Deep tunnelling of CD₃ in 2-acetylthiophene

The CD₃ group of 2-acetylthiophene (SMILES CC(=O)c1cccs1), with the dihedral S–C–C–O near 0°, turns about its C–C bond. In cm⁻¹, on 2π-periodic functions,

H = −2.69 d²/dφ² + V, V = 326(1 − cos 3φ)/2 − 9(1 − cos 6φ)/2.

V was fitted to MP2/def2-TZVP energies along a relaxed scan, and F = 2.69 comes from the reduced moment of inertia; the rounded numbers define H.

The ground state, of energy E₀, has period 2π/3. The lowest level whose state gains a phase exp(2πi/3) over that angle lies higher by δ. Bound δ without subtracting two energies. All claims are about this model, not about experiment.

Bounds on E₀, δ and the integrals M and R are rounded outwards (lower ones down, upper ones up), but the tabulated q± and ψ± to the nearest. Ratios, percentages and bounds on δ come from the printed numbers.

Put θ = 3φ, let ψ be the ground state, and write M = ∫ψ² dθ and R = ∫ψ⁻² dθ over one period. Write the other state as fψ, with f(θ + 2π) = exp(2πi/3)f(θ). Then δ = min 24.21∫ψ²|f′|²/∫ψ²|f|². Over any period f changes by √3|f|, so by Cauchy–Schwarz 3|f|² ≤ R∫ψ²|f′|², and δ ≥ 72.63/(MR). Since 4·9 < 326, V rises all the way from θ = 0 to π, and ψ falls. Now try f = 1 + (exp(2πi/3) − 1)t, with t(θ) = R⁻¹∫₀^θ ψ⁻². It has |f|² = 1 − 3t(1 − t), and ψ²t ≤ θ/R up to π, so ∫ψ²|f|² ≥ M − 3π²/R and δ ≤ 72.63/(MR − 3π²).

A rough E₀ is enough. With c = cos θ, exp(1.6c) has local energy 92.0224 − 124.264c + 70.9776c² ≥ 37.6, which is Barta's lower bound. The state cos^6(θ/2) has ⟨c⟩ = 6/7 and energy 24.21·6²/44 + 326/14 − 9·13/(7·8) ≈ 19.81 + 23.29 − 2.09. So 37.6 ≤ E₀ ≤ 41.1.

Start at the barrier top with ψ = 1, ψ′ = 0, and follow ψ″ = qψ, q = (V − E₀)/24.21, into the well. By Sturm's comparison a larger q makes ψ larger. On 8 steps of 22.5°, use q₊ = (max V − 37.6)/24.21 or q₋ = (min V − 41.1)/24.21, with values of ψ± at each step's end:

θ | V | q₋ | q₊ | ψ₋ | ψ₊
180° to 157.5° | 326.0 to 312.3 | 11.20 | 11.91 | 2.00 | 2.07
157.5° to 135° | 312.3 to 273.8 | 9.610 | 11.35 | 6.54 | 7.39
135° to 112.5° | 273.8 to 217.7 | 7.294 | 9.755 | 20.1 | 26.0
112.5° to 90° | 217.7 to 154.0 | 4.663 | 7.439 | 52.0 | 81.0
90° to 67.5° | 154.0 to 92.9 | 2.141 | 4.808 | 109 | 212
67.5° to 45° | 92.9 to 43.2 | 0.08846 | 2.286 | 182 | 453
45° to 22.5° | 43.2 to 11.1 | −1.240 | 0.2330 | 237 | 768
22.5° to 0° | 11.1 to 0.0 | −1.698 | −1.095 | held | 1020

The first entries are cosh(3.347π/8) and cosh(3.451π/8). ψ₋ is held constant from the step on which it would turn down, since the true ψ keeps rising. Integrating exactly, M ≤ 2∫ψ₊² ≤ 1060000 and R ≤ 2∫ψ₋⁻² ≤ 0.602, which already proves δ ≥ 0.000113 cm⁻¹. The table refines the steps, and its starred rows use 40.83 ≤ E₀ ≤ 40.832, from 9 plane waves and a Schur complement.

steps | M | R | δ | upper/lower | time
8 | [103000, 1060000] | [0.580, 0.602] | [0.000113, 0.00122] | 11 | 2 ms
20 | [209000, 581000] | [0.5818, 0.5905] | [0.000211, 0.000598] | 2.8 | 3 ms
100 | [297000, 417000] | [0.5830, 0.5877] | [0.000296, 0.000420] | 1.42 | 9 ms
500 | [318000, 390000] | [0.5833, 0.5873] | [0.000317, 0.000392] | 1.24 | 40 ms
2500 | [323000, 384000] | [0.5834, 0.5872] | [0.000322, 0.000386] | 1.20 | 200 ms
2500* | [327400, 329800] | [0.586851, 0.586890] | [0.0003752, 0.0003781] | 1.0077 | 200 ms
20000* | [328420, 328740] | [0.5868669, 0.5868736] | [0.00037646, 0.00037689] | 1.0011 | 1.5 s

At 2500 steps the rough E₀ accounts for 96% of ln(upper/lower). In the end E₀ is known to 0.002 cm⁻¹ and δ to 4.3×10⁻⁷, or 0.11% of itself; subtraction would need both levels to 9 digits (uncertified, it gives 0.00037666). Half a tunnelling period of the CD₃ group in 2-acetylthiophene is about 4.4×10⁻⁸ s. Mathieu's deep-well formula 145.26·√(2/π)·s^(3/4)·exp(−4√s), with s = 326/24.21 ≈ 13.4655 and the term −9(1 − cos 6φ)/2 ignored, gives 0.000344, or 0.914 times the lower bound.

Gaps and ratios use the printed bounds unless stated. Intermediate decimals and uncertified values are each rounded from full precision. The final bounds are the row with 20000 steps, and the worked staircase is the first row.